Temple's bound for an excited level of H₈⁷⁺ as a hexagonal bipyramid

Nuclei 1–6 (charge 1) are at height z = 0, 4 from the z axis, at azimuths 0°, 60°, …, 300°; nucleus 7 (charge 1) is at (0,0,3.2); nucleus 8 (charge 1) is at (0,0,−3.2). They are held fixed. An electron in ℝ³, at distances r₁, …, r₈ from them, has H = −½Δ − 1/r₁ − … − 1/r₈ in atomic units. We enclose the lowest level E that transforms like z under D₆h, about the centroid, from a trial function's mean ⟨H⟩ and variance σ².

Bounds are rounded outwards (lower ones down, upper ones up), and gaps come from the printed numbers. Each basis's ⟨H⟩ and Eckart's numerator are rounded up, and ρ and Eckart's denominator down.

The point group D₆h makes the sites within {1–6} and {7,8} equivalent. The distances, which the sums use unrounded, are
site | to 1 | to 2 | to 3 | to 4 | to 5 | to 6 | to 7 | to 8 | others' charge/distance, summed
1 | 0 | 4 | 6.93 | 8 | 6.93 | 4 | 5.12 | 5.12 | 1.30
7 | 5.12 | 5.12 | 5.12 | 5.12 | 5.12 | 5.12 | 0 | 6.4 | 1.33

All trial functions below have E's symmetry. If ρ is at most the next level of that symmetry, then ⟨(H−E)(H−ρ)⟩ ≥ 0, so E ≥ ⟨H⟩ − σ²/(ρ − ⟨H⟩) once ⟨H⟩ < ρ. Birman–Schwinger with N Sturmian shells on each of the 8 sites and a bounded tail certifies these floors under the first three such levels:
N | lowest | second | third | time
2 | −5.56 | −4.02 | −4.02 | 10 ms
4 | −2.89 | −1.90 | −1.81 | 10 ms
6 | −2.08 | −1.55 | −1.29 | 10 ms
8 | −1.92 | −1.43 | −1.22 | 20 ms
12 | −1.87 | −1.39 | −1.22 | 80 ms
20 | −1.855 | −1.380 | −1.210 | 1.9 s
So take ρ = −1.38.

As a first trial function u, add up
2e^(−0.1rᵢ²) + 10e^(−0.5rᵢ²) + 7e^(−3rᵢ²) for i = 7, and its negative for i = 8.
With T = −½Δ and V = T − H, normalized u has ⟨T⟩ = 0.589, ⟨V⟩ = 2.392, ‖Tu‖² = 1.099, 2⟨Tu,Vu⟩ = 4.293 and ⟨V²⟩ = 6.740. So ⟨H⟩ is in [−1.803, −1.802] and σ² = ‖Hu‖² − ⟨H⟩² ≈ 1.099 − 4.293 + 6.740 − 3.248, from unrounded integrals, is at most 0.298, which gives E ≥ −1.803 − 0.298/0.422 ≥ −2.51.

Now give each site Gaussians with exponents 0.01×2.5ʲ, j = 0–32 for s, 0–16 for p, 0–7 for d and 2–5 for f, and keep their combinations of that symmetry; the interval integrals take 10 s. Temple uses the Ritz vector, and Lehmann's bound is Temple's maximized over the basis, which grows in j or in angular momentum, whichever gives the smaller σ². The split is the percentage of σ² within 0.12 of a site, from 0.12 to 1.2, and beyond 1.2 (uncertified).
basis | size | ⟨H⟩ | σ² ≤ | split | Temple | Lehmann | its gap/(−E)
s, j≤4 | 5 | −1.766 | 0.306 | 37/50/13 | −2.56 | −2.32 | 30%
s, j≤7 | 8 | −1.814 | 0.215 | 79/12/9 | −2.31 | −2.17 | 19%
s, j≤11 | 12 | −1.816 | 0.0593 | 64/6/30 | −1.96 | −1.95 | 7.2%
s, j≤16 | 17 | −1.8162 | 0.0255 | 17/12/71 | −1.875 | −1.872 | 3.0%
sp, j≤16 | 51 | −1.8496 | 0.00655 | 58/6/36 | −1.864 | −1.861 | 0.62%
sp, j≤21 | 56 | −1.84965 | 0.00332 | 17/13/70 | −1.8568 | −1.8534 | 0.20%
spd, j≤21 | 72 | −1.85126 | 0.000566 | 65/9/26 | −1.8525 | −1.8523 | 0.056%
spd, j≤26 | 77 | −1.851263 | 0.000263 | 25/19/56 | −1.85183 | −1.85154 | 0.015%
spdf, j≤26 | 89 | −1.851313 | 6.77×10⁻⁵ | 57/8/35 | −1.85146 | −1.85144 | 0.0069%
spdf, j≤32 | 95 | −1.8513134 | 3.41×10⁻⁵ | 15/16/69 | −1.851386 | −1.851365 | 0.0028%
In the last row Temple's bound is 3.41×10⁻⁵/0.471 ≈ 7.2×10⁻⁵ under ⟨H⟩, and beats the Sturmian floor −1.855.

Raising the top exponent from 6.1 to 238 divides σ² by 3.6 and lifts Temple's bound by 0.35, while the unrounded ⟨H⟩ moves by 0.001. In the row sp, j≤21, Lehmann's vector cuts Temple's error, measured from −1.8513134, 2.6-fold although only 97% of it is the wanted state; 3% is the last row's second Ritz state, at −1.38.

Leaving out some of the 95 functions moves the two unrounded bounds as follows:
left out | ⟨H⟩ rises by | Lehmann falls by
j>11 | 5.2×10⁻⁶ | 0.0053
exponents up to 0.025 | 1.7×10⁻⁷ | 6.0×10⁻⁷
p | 0.0041 | 0.0080
d | 0.0011 | 0.00084
f | 5.0×10⁻⁵ | 8.8×10⁻⁵
those on {1–6} | 0.00025 | 0.00017
those on {7,8} | 0.15 | 0.055

The second level's floor from N = 4, −1.90, is under E itself and can't serve as ρ. With ρ = −1.55 from N = 6, Temple's last gap would be 0.00011 in place of 7.2×10⁻⁵. Lehmann's method with two levels under ρ = −1.21 gives E ≥ −1.851344. Its floor for the second level of this symmetry, with the second Ritz value, puts that level in [−1.37826, −1.37771], which is [0.47305, 0.47364] above E. By Eckart's inequality, at most (⟨H⟩ − E)/(ρ − E) ≤ 3.1×10⁻⁵/0.471 ≤ 6.6×10⁻⁵ of the last Ritz vector's squared norm lies outside the true state. Altogether −1.851344 ≤ E ≤ −1.8513134.